Nine impenetrable particles of unequal masses

Point particles of masses 1, 3, 2, 2, 2, 2, 3, 1 and 2 keep that order in a hard box of length 1. H = −Σ(1/mᵢ)∂ᵢ², and ψ vanishes at every contact, so this is a billiard in a 9-simplex. Bound its ground energy E, in units of π².

Bounds are rounded outwards (lower ones down, upper ones up). Percentages come from the printed bounds.

Equal masses m are free fermions with E = 285/m, and adding mass lowers E, so 95 ≤ E ≤ 285.

Let s₀, …, s₉ be the gaps. Their product φ is positive, and its local energy Hφ/φ, whose minimum is a lower bound (Barta), is 2/(s₀s₁) + 2/(3s₁s₂) + 1/(s₂s₃) + 1/(s₃s₄) + 1/(s₄s₅) + 1/(s₅s₆) + 2/(3s₆s₇) + 2/(s₇s₈) + 1/(s₈s₉). Apply AM–GM with the weights (8, 3, 5, 4, 4, 5, 3, 6, 5)/43. The resulting monomial is least at s = (8, 11, 8, 9, 8, 9, 8, 9, 11, 5)/86, so π²E ≥ 8×43³/(5⁵·6⁶·8⁴⁸·9³³·10¹⁵·11²²)^(1/43), or E ≥ 99.37.

Dropping the kinetic energy of every (k + 1)-th particle turns it into a wall that may stand anywhere. A block between walls costs e/length², and by Hölder the blocks together cost at least (Σ∛e)³. Unequal blocks are triangles and tetrahedra, certified by finite elements. Their e and all cube roots are rounded down.

k | frozen particles | blocks' masses and e | cost
1 | 1, 3, 5, 7, 9 | (3) 1/3; (2) 1/2; (2) 1/2; (1) 1 | (0.693 + 0.793 + 0.793 + 1)³ ≥ 35.25
1 | 2, 4, 6, 8 | (1) 1; (2) 1/2; (2) 1/2; (3) 1/3; (2) 1/2 | (1 + 0.793 + 0.793 + 0.693 + 0.793)³ ≥ 67.51
2 | 1, 4, 7 | (3, 2) 2.062; (2, 2) 5/2; (1, 2) 3.643 | (1.272 + 1.357 + 1.538)³ ≥ 72.35
2 | 2, 5, 8 | (1) 1; (2, 2) 5/2; (2, 3) 2.062; (2) 1/2 | (1 + 1.357 + 1.272 + 0.793)³ ≥ 86.46
2 | 3, 6, 9 | (1, 3) 3.111; (2, 2) 5/2; (3, 1) 3.111 | (1.459 + 1.357 + 1.459)³ ≥ 78.12
3 | 1, 5, 9 | (3, 2, 2) 6.125; (2, 3, 1) 8.346 | (1.829 + 2.028)³ ≥ 57.37
3 | 2, 6 | (1) 1; (2, 2, 2) 7; (3, 1, 2) 7.924 | (1 + 1.912 + 1.993)³ ≥ 118.0
3 | 3, 7 | (1, 3) 3.111; (2, 2, 2) 7; (1, 2) 3.643 | (1.459 + 1.912 + 1.538)³ ≥ 118.2
3 | 4, 8 | (1, 3, 2) 8.346; (2, 2, 3) 6.125; (2) 1/2 | (2.028 + 1.829 + 0.793)³ ≥ 100.5

Each particle moves in k of its k + 1 rows, so E ≥ 35.25 + 67.51 ≥ 102.7, E ≥ (72.35 + 86.46 + 78.12)/2 ≥ 118.4 and E ≥ (57.37 + 118.0 + 118.2 + 100.5)/3 ≥ 131.3. From above, try Πsᵃ, with a power a for each gap.

gap | adjacent Σ1/m | a | Σ(1/m)/(2a − 1) | mean s
s₀ | 1 | 3/2 | 1/2 | 4/41 = 0.098
s₁ | 1 + 1/3 = 4/3 | 7/4 | 8/15 | 4.5/41 = 0.110
s₂ | 1/3 + 1/2 = 5/6 | 3/2 | 5/12 | 4/41 = 0.098
s₃ | 1/2 + 1/2 = 1 | 3/2 | 1/2 | 4/41 = 0.098
s₄ | 1/2 + 1/2 = 1 | 3/2 | 1/2 | 4/41 = 0.098
s₅ | 1/2 + 1/2 = 1 | 3/2 | 1/2 | 4/41 = 0.098
s₆ | 1/2 + 1/3 = 5/6 | 3/2 | 5/12 | 4/41 = 0.098
s₇ | 1/3 + 1 = 4/3 | 7/4 | 8/15 | 4.5/41 = 0.110
s₈ | 1 + 1/2 = 3/2 | 7/4 | 3/5 | 4.5/41 = 0.110
s₉ | 1/2 | 5/4 | 1/3 | 3.5/41 = 0.085

With Σ(2a + 1) = 41 and the fourth column's sum, Dirichlet's integral gives π²E ≤ 40×39×(29/6)/4. A polynomial factor improves on it:

degree | terms | E ≤ | excess over 131.3 | time
0 | 1 | 191.0 | 45% | 8 ms
1 | 10 | 190.4 | 45% | 8 ms
2 | 55 | 175.7 | 34% | 10 ms
3 | 220 | 172.5 | 31% | 0.1 s

So 131.3 ≤ E ≤ 172.5, where the lower bound is that of k = 3. The last trial state has the mean gaps (0.098, 0.109, 0.095, 0.100, 0.100, 0.100, 0.095, 0.110, 0.114, 0.079).